An electron in a fourfold-symmetric island with 9 facets

In nm, the crystal is cut out by z ≥ 0, x + z ≤ 4 and x + y + 3z ≤ 10, with their images under x → −x, y → −y and x ↔ y. Bound the lowest eigenvalue λ of the continuum −∇² with hard walls, and the confinement energy 38.1λ/m meV for an effective mass of m = 0.04 electron masses.

Bounds are rounded outwards (lower ones down, upper ones up). Gaps, percentages and energies in meV come from the printed bounds.

facet | copies | corners | area | distance from (0, 0, 3/2) | copies×area/distance
z = 0 | 1 | (−4, −4, 0), (4, −4, 0), (4, 4, 0), (−4, 4, 0) | 64 | 3/2 | 128/3
x + z = 4 | 4 | (4, −4, 0), (4, 4, 0), (2, 2, 2), (1, 0, 3), (2, −2, 2) | 14√2 | 5√2/4 | 224/5
x + y + 3z = 10 | 4 | (0, 0, 10/3), (1, 0, 3), (2, 2, 2), (0, 1, 3) | 2√11/3 | √11/2 | 16/3

The volume is 32 + 140/3 + 44/9 = 752/9, and a ball of that volume has a lower level (Faber–Krahn), so λ ≥ 1.341. A trial state that is constant on scaled copies of the surface gives λ ≤ π²Σ(area/distance)/(3×volume) ≈ π²×92.800/(3×83.556), at most 3.654.

The section at height z has the area S = 64 − 32z + 4z² for 0 ≤ z ≤ 2, 56 − 24z + 2z² for 2 ≤ z ≤ 3 and 200 − 120z + 18z² for 3 ≤ z ≤ 10/3. By Faber–Krahn in the plane it costs at least V = (2.4048255…)²π/S, so the lowest level of −f″ + Vf is a lower bound. With each slab's least V, integrate −f″ + Vf = 1.77f downwards from f(10/3) = 0:

down to z | largest S | V ≥ | −f′/f
3.2 | 0.3200 | 56.7 | 9.80
3 | 2.000 | 9.08 | 3.99
2.8 | 4.480 | 4.05 | 2.50
2.6 | 7.120 | 2.55 | 1.77
2.4 | 9.920 | 1.83 | 1.32
2.2 | 12.88 | 1.41 | 0.985
2 | 16.00 | 1.13 | 0.714
1.8 | 19.36 | 0.938 | 0.477
1.6 | 23.04 | 0.788 | 0.254
1.4 | 27.04 | 0.671 | 0.029
1.2 | 31.36 | 0.579 | −0.212
1 | 36.00 | 0.504 | −0.490
0.8 | 40.96 | 0.443 | −0.845
0.6 | 46.24 | 0.392 | −1.36
0.4 | 51.84 | 0.350 | −2.28
0.2 | 57.76 | 0.314 | −4.83
0 | 64.00 | 0.283 | −337

With no node, λ ≥ 1.77. Among states even under x → −x and y → −y, Liu's Crouzeix–Raviart bound (9448 faces) puts the first two levels above 1.96 and 3.83. Given the second, Lehmann–Goerisch turns each Ritz upper bound into a lower one, here with polynomials on 82 tetrahedra:

degree | functions | lower | upper | gap/upper | time
2 | 94 | 2.12 | 2.27 | 6.6% | 20 ms
3 | 331 | 2.1946 | 2.2018 | 0.33% | 40 ms
4 | 804 | 2.19819 | 2.19911 | 0.042% | 80 ms
6 | 2786 | 2.19867 | 2.19884 | 0.0077% | 0.6 s

With 2.19867 ≤ λ ≤ 2.19884, the energy is 2094.23 to 2094.40 meV, of which Faber–Krahn proves 61% and the slices 80%. The lowest level that is odd under x → −x lies in [3.5441, 3.5475], by the same method, so it is 1281.3 to 1284.8 meV higher.